Lower bounds from spin-reflection positivity for a C₁₂H₁₂ non-Kekulé diradical with one hexagon in the Pariser–Parr–Pople model

The molecule is C₁₂H₁₂, with the SMILES [CH2]C(=C)C(=C)c1ccc([CH2])cc1. Its 12 carbons, numbered in that order, have one π orbital each, and the 12 bonds are 1–2–3, 4–5, 6–7–8–9–10, 11–12, 2–4, 4–6, 6–12 and 9–11. The Hamiltonian is H = −t Σ hᵢⱼ + U Σ nᵢ↑nᵢ↓ + Σ Vᵢⱼ(nᵢ − 1)(nⱼ − 1), where hᵢⱼ = Σσ (c†ᵢσ cⱼσ + h.c.) hops along a bond. Here t = 2.4 eV and U = 11.13 eV. The geometry is idealized as flat, with bonds of 1.4 Å, regular rings, radial bonds from the rings and 120° angles in the chains; 1–2–4–5 and 2–4–6–7 are trans. The last sum has each pair of atoms once. At r Å apart, Vᵢⱼ is the Mataga–Nishimoto form U/(1 + Ur/14.4) rounded to 0.01 eV, which at the shortest distances gives 5.35 eV at 1.40 Å, 3.87 eV at 2.425 Å and 3.52 eV at 2.80 Å.

E(M) is the lowest energy of this finite lattice model with 12 π electrons and Sᶻ = M, that is, with total spin at least M. We certify these energies and the spin gap.

Bounds are rounded outwards (lower ones down, upper ones up), unless marked ≈. Differences and percentages come from the printed numbers, and errors marked < are rounded up.

Atoms 1, 3, 4, 7, 9 and 12 form one sublattice, against six in the other, and we start from half the difference, M = 0. Exchange particles and holes for the down spins, with a sign on one sublattice. A state becomes a 924×924 matrix W, indexed by the occupations a of six up electrons and b of six down holes. H acts as L(W) = TW + WT + D∘W, where T is the spinless hopping, ∘ multiplies entries, and D(a, b) = ½Σᵢⱼ Vᵢⱼ(aᵢ − bᵢ)(aⱼ − bⱼ) with Vᵢᵢ = 11.13 eV. Moving one electron from atom 1 to 2 costs D = 11.13 − 5.35 = 5.78 eV. The matrix V has no eigenvalue below 4.49 eV, so the cross term −a·Vb is minus a Gram matrix.

Replacing a Hermitian W by |W| can't raise that term and changes no other, so some lowest state has W₀ ⪰ 0 (Lieb). If W ≻ 0 and L(W) ⪰ eW, then E(0) tr(W₀W) = tr(W₀L(W)) ≥ e tr(W₀W). This matrix form of Barta's bound needs only 924×924 factorizations for 853,776 amplitudes. The Hückel levels are ±5.468, ±4.539, ±3.162, ±2.400, ±1.691 and 0 (twice) eV. W = 1 has L(W) = 2T, so the lowest six give e ≈ 2×(−17.260) = −34.520 eV. The best determinant found gives −18.99078 eV and a converged Lanczos vector −21.06639 eV. Errors below are measured from the latter, as shares of the correlation energy between the two, 2.07561 eV.

The matrix exp(−βT) is a projected spin-density-wave state, and multiplying its entries by exp(−gD), a Jastrow factor, keeps it positive (β and g are in 1/eV). With tr W² = 1 and δ = 10⁻⁷ added to the diagonal, the largest e and the Rayleigh quotient bracket E(0) (a dash is below −100):

β | g = 0 | g = 0.02 | g = 0.05 | g = 0.07 | g = 0.1
0.15 | [−25.1, −15.5] | [−25.8, −14.6] | [−26.7, −13.1] | [−27.3, −12.1] | [−28.1, −10.6]
0.3 | [−78, −19.3] | [−30.1, −19.3] | [−23.2, −18.7] | [−23.8, −18.0] | [−24.8, −16.6]
0.4 | [–, −19.5] | [−63, −19.9] | [−22.8, −20.0] | [−22.7, −19.6] | [−23.7, −18.6]
0.7 | [–, −18.6] | [–, −19.6] | [−41, −20.59] | [−27.7, −20.79] | [−25.3, −20.50]
1.5 | [–, −17.5] | [–, −18.8] | [−74, −20.10] | [−58, −20.55] | [−44, −20.63]
3 | [–, −17.2] | [–, −18.5] | [–, −19.9] | [–, −20.42] | [–, −20.56]

The best lower bound here, at β = 0.4 and g = 0.07, errs by 79%, and the best upper bound, at β = 0.7 and g = 0.07, by 13%. Lanczos vectors grown from W = 1 needn't be positive, so δ is tuned for their lower bounds.

steps | least eigenvalue of W | δ | E(0) ≥ | error | E(0) ≤ | error
4 | −0.03 | 0.1 | −27.35 | 303% | −17.295 | 182%
8 | −0.005 | 0.1 | −24.07 | 145% | −20.634 | 21%
12 | −0.007 | 0.1 | −26.63 | 268% | −21.011 | 2.7%
16 | −8×10⁻⁴ | 0.01 | −25.17 | 198% | −21.0604 | 0.29%
24 | −6×10⁻⁵ | 3×10⁻⁴ | −21.64 | 28% | −21.06635 | 0.0019%
32 | −10⁻⁶ | 3×10⁻⁵ | −21.18 | 5.5% | −21.06639 | <0.0005%

After 101 Lanczos steps, W's eigenvalues begin 0.604, 0.601, 0.177, 0.174 and 0.144, and two of the 924 are below 10⁻⁷. With δ = 10⁻⁹ it proves −21.06640 ≤ E(0) ≤ −21.06639 eV, in 13 s. Other sectors go the same way.

M | size of W | free electrons | E(M) ≥ | E(M) ≤ | E(M) − E(M − 1)
0 | 924 | −34.520 | −21.0664 | −21.0663 | –
1 | 792 | −34.520 | −21.0189 | −21.0188 | [0.0474, 0.0476]
2 | 495 | −31.138 | −19.0323 | −19.0322 | [1.9865, 1.9867]
3 | 220 | −26.338 | −16.1519 | −16.1518 | [2.8803, 2.8805]
4 | 66 | −20.014 | −11.9088 | −11.9087 | [4.2430, 4.2432]
5 | 12 | −10.936 | −6.3615 | −6.3614 | [5.5472, 5.5474]
6 | 1 | 0.000 | 0.0000 | 0.0000 | [6.3614, 6.3615]

So the ground state is a singlet, and the lowest state of higher spin is 0.0474 to 0.0476 eV above it, against 0.000 eV for free electrons.